Bounds without integrals for a Morse-like well

(a) A particle on the line has H = −d²/dx² + V with V = (1/4)e^(−4x) − 9e^(−2x) − 10e^(−x) (ħ²/2m = 1). E₀ is its lowest energy. Enclose E₀ between the extremes of local energies.
(b) As in (a), with V = 2e^(−4x) − 9e^(−2x) − 10e^(−x).
(c) As in (a), with V = 4e^(−4x) − 9e^(−2x) − 10e^(−x).

Bounds are rounded outwards (lower ones down, upper ones up). Gaps and percentages come from the rounded numbers as printed.

(a) Put y = e^(−x) > 0, so that y′ = −y and V = y⁴/4 − 9y² − 10y.

The positive function φ = exp(−∫W dx) has the local energy U = Hφ/φ = V + W′ − W². Barta's inequality gives E₀ ≥ inf U. If φ has finite energy, its energy is an average of U, so E₀ ≤ sup U too.

With W = by² + a, U = (1/4 − b²)y⁴ − (2ab + 2b + 9)y² − 10y − a², and inf U is largest near a = 9.17 and b = −0.500. For W = 37/4 − y²/2,
  W′ = y² and W² = y⁴/4 − 37y²/4 + 1369/16
  U = 5y²/4 − 10y − 1369/16
  U + 1689/16 = 5y²/4 − 10y + 20 = (5/4)(y − 4)² ≥ 0
so E₀ ≥ −1689/16 > −105.57.

The same form can make sup U small instead. For W = 41/4 − 9y²/16,
  W′ = 9y²/8 and W² = 81y⁴/256 − 369y²/32 + 1681/16
  U = −17y⁴/256 + 117y²/32 − 10y − 1681/16
  −103 − U = 17y⁴/256 − 117y²/32 + 10y + 33/16 = y(y − 13/3)²(17y/256 + 221/384) + (65/768)(y − 24/5)² + 19y/3456 + 9/80 ≥ 0
so E₀ ≤ −103. Here W runs from −∞ to 41/4, so φ decays at both ends.

So −105.57 ≤ E₀ ≤ −103.00, a gap of 13% of the zero-point energy (19.8). Numerically (uncertified) E₀ ≈ −104.886. On the same scale the lower bound misses it by 3.5%, and the upper by 9.5%.

(b) Put y = e^(−x) > 0, so that y′ = −y and V = 2y⁴ − 9y² − 10y.

With W = by² + a, U = (2 − b²)y⁴ − (2ab + 2b + 9)y² − 10y − a², and inf U is largest near a = 3.33 and b = −1.41. For W = 33/10 − 7y²/5,
  W′ = 14y²/5 and W² = 49y⁴/25 − 231y²/25 + 1089/100
  U = y⁴/25 + 76y²/25 − 10y − 1089/100
  U + 151/8 = y⁴/25 + 76y²/25 − 10y + 1597/200 = (y − 3/2)²(y²/25 + 3y/25 + 497/220) + (289/275)(y − 113/68)² ≥ 0
so E₀ ≥ −151/8 > −18.88.

The same form can make sup U small instead. For W = 21/5 − 9y²/5,
  W′ = 18y²/5 and W² = 81y⁴/25 − 378y²/25 + 441/25
  U = −31y⁴/25 + 243y²/25 − 10y − 441/25
  −50/3 − U = 31y⁴/25 − 243y²/25 + 10y + 73/75 = y(y − 5/3)²(31y/25 + 62/15) + (46/75)(y − 5/4)² + 7y/135 + 3/200 ≥ 0
so E₀ ≤ −50/3 < −16.66. Here W runs from −∞ to 21/5, so φ decays at both ends.

So −18.88 ≤ E₀ ≤ −16.66, a gap of 28% of the zero-point energy (8.07). Numerically (uncertified) E₀ ≈ −18.249. On the same scale the lower bound misses it by 7.8%, and the upper by 20%.

(c) Put y = e^(−x) > 0, so that y′ = −y and V = 4y⁴ − 9y² − 10y.

With W = by² + a, U = (4 − b²)y⁴ − (2ab + 2b + 9)y² − 10y − a², and inf U is largest near a = 2.39 and b = −2.00. For W = 5/2 − 2y²,
  W′ = 4y² and W² = 4y⁴ − 10y² + 25/4
  U = 5y² − 10y − 25/4
  U + 45/4 = 5y² − 10y + 5 = 5(y − 1)² ≥ 0
so E₀ ≥ −45/4 = −11.25.

The same form can make sup U small instead. For W = 19/6 − 5y²/2,
  W′ = 5y² and W² = 25y⁴/4 − 95y²/6 + 361/36
  U = −9y⁴/4 + 71y²/6 − 10y − 361/36
  −28/3 − U = 9y⁴/4 − 71y²/6 + 10y + 25/36 = y(y − 4/3)²(9y/4 + 6) + (1/6)(y − 2)² + 1/36 ≥ 0
so E₀ ≤ −28/3 < −9.33. Here W runs from −∞ to 19/6, so φ decays at both ends.

So −11.25 ≤ E₀ ≤ −9.33, a gap of 31% of the zero-point energy (6.14). Numerically (uncertified) E₀ ≈ −10.673. On the same scale the lower bound misses it by 9.4%, and the upper by 22%.